Building the Kantorovich potential of five electrons on 9 sites of a kagome lattice

A finite lattice model has five electrons, at most one per site. Along two unit vectors at 60°, the sites are A (2,0), B (3,0), C (1,1), D (3,1), E (0,2), F (1,2), G (2,2), H (3,2), J (1,3):

    A B
   C   D
  E F G H
     J

The softened Coulomb pair energy 120/(r + 1) is rounded to w = 60, 44, 40, 33, 30 at squared distances r² = 1, 3, 4, 7, 9. The mean occupations are ρ = A 0.5, B 0.5, C 0.6, D 0.6, E 0.4, F 0.8, G 0.7, H 0.4, J 0.5. A plan is a mixture of configurations (lists of occupied sites) with these means, and V is the least mean repulsion of any plan. No quantum state with these occupations has less.

The pair energies are
   B  C  D  E  F  G  H  J
A 60 60 44 40 44 40 33 33
B    44 60 33 40 44 40 33
C       40 60 60 44 33 40
D          33 44 60 60 40
E             60 40 30 44
F                60 40 60
G                   60 60
H                      44

Given any potential u on the sites, call a configuration's repulsion minus its sum of u its net energy. If c is the lowest of the 126 net energies, averaging gives V ≥ c + Σ u_i ρ_i. Start from the Fermi–Amaldi potential, 4/5 of Σ_{j≠i} w_ij ρ_j, rounded: u = A 161, B 161, C 170, D 168, E 162, F 173, G 178, H 160, J 165. The lowest is ABEHJ, with c = 390 − 161 − 161 − 162 − 160 − 165 = −419, so V ≥ −419 + 838.1 = 419.1.

If every lowest configuration has at most k electrons in a set S, but ρ(S) > k, raising u on S by δ gains δ(ρ(S) − k), until a fuller configuration ties. Each step scans many sets for an S with a large gain. It lists the configurations that are lowest, then one that ties with them soonest and its present net energy. A site written twice counts double, and is raised by 2δ.
1. S = ABCDFG has ρ = 3.7 but gets 2 from ABEHJ. BCEGH has 3 there, at 428 − 161 − 170 − 162 − 178 − 160 = −403, so δ = 16. Now u = (177, 177, 186, 184, 162, 189, 194, 160, 165), c = −451, V ≥ 446.3.
2. S = ACF has ρ = 1.9 but gets 1 from ABEHJ, BCEGH. ABCHJ has 2 there, at 420 − 177 − 177 − 186 − 160 − 165 = −445, so δ = 6. Now u = (183, 177, 192, 184, 162, 195, 194, 160, 165), c = −457, V ≥ 451.7.
3. S = BDFG has ρ = 2.6 but gets at most 2 from ABCHJ, ABEFH, ABEHJ, ACDGJ, ACDHJ, BCEGH. ADEFG has 3 there, at 465 − 183 − 184 − 162 − 195 − 194 = −453, so δ = 4. Now u = (183, 181, 192, 188, 162, 199, 198, 160, 165), c = −465, V ≥ 454.1.
4. S = FJ has ρ = 1.3 but gets at most 1 from ABEFH, ACDGJ, ADEFG, BCEGH, BCFGH. BCDFJ has 2 there, at 461 − 181 − 192 − 188 − 199 − 165 = −464, so δ = 1. Now u = (183, 181, 192, 188, 162, 200, 198, 160, 166), c = −466, V ≥ 454.4.
5. S = BEGJ has ρ = 2.1 but gets 2 from ABEFH, ACDGJ, ADEFG, BCDFJ, BCFGH. BCEGH has 3 there, at 428 − 181 − 192 − 162 − 198 − 160 = −465, so δ = 1. Now u = (183, 182, 192, 188, 163, 200, 199, 160, 167), c = −468, V ≥ 454.5.
6. S = EFGHJJ has ρ = 3.3 but gets 3 from ABEFH, ACDGJ, ADEFG, BCDFJ, BCEGH, BCFGH. ABEGJ has 4 there, at 427 − 183 − 182 − 163 − 199 − 167 = −467, so δ = 1. Now u = (183, 182, 192, 188, 164, 201, 200, 161, 169), c = −471, V ≥ 454.8.
7. S = BDDEFGGHHJJ has ρ = 6.1 but gets at most 6 from ABEFH, ABEGJ, ACDGJ, ADEFG, BCDFJ, BCEGH, BCFGH, BCFHJ. ADEGJ has 7 there, at 434 − 183 − 188 − 164 − 200 − 169 = −470, so δ = 1. Now u = (183, 183, 192, 190, 165, 202, 202, 163, 171), c = −477, V ≥ 454.9.

The lowest configurations can now be mixed into ρ, and such a plan attains the bound:
probability | configuration | repulsion | sum of u
0.3 | ADEFG | 44 + 40 + 44 + 40 + 33 + 44 + 60 + 60 + 40 + 60 = 465 | 942
0.2 | BCFGH | 44 + 40 + 44 + 40 + 60 + 44 + 33 + 60 + 40 + 60 = 465 | 942
0.2 | BCFHJ | 44 + 40 + 40 + 33 + 60 + 33 + 40 + 40 + 60 + 44 = 434 | 911
0.1 | ACDGJ | 60 + 44 + 40 + 33 + 40 + 44 + 40 + 60 + 40 + 60 = 461 | 938
0.1 | ADEGJ | 44 + 40 + 40 + 33 + 33 + 60 + 40 + 40 + 44 + 60 = 434 | 911
0.1 | BCDFJ | 44 + 60 + 40 + 33 + 40 + 60 + 40 + 44 + 40 + 60 = 461 | 938
Hence V = 0.3·465 + 0.2·465 + 0.2·434 + 0.1·461 + 0.1·434 + 0.1·461 = 454.9, which is 68.84 below the mean field, Σ_{i<j} w_ij ρ_i ρ_j = 523.74. Relative to that 68.84, the gap was 52% initially, 4.6% after step 2, 0.73% after step 4 and 0.15% after step 6.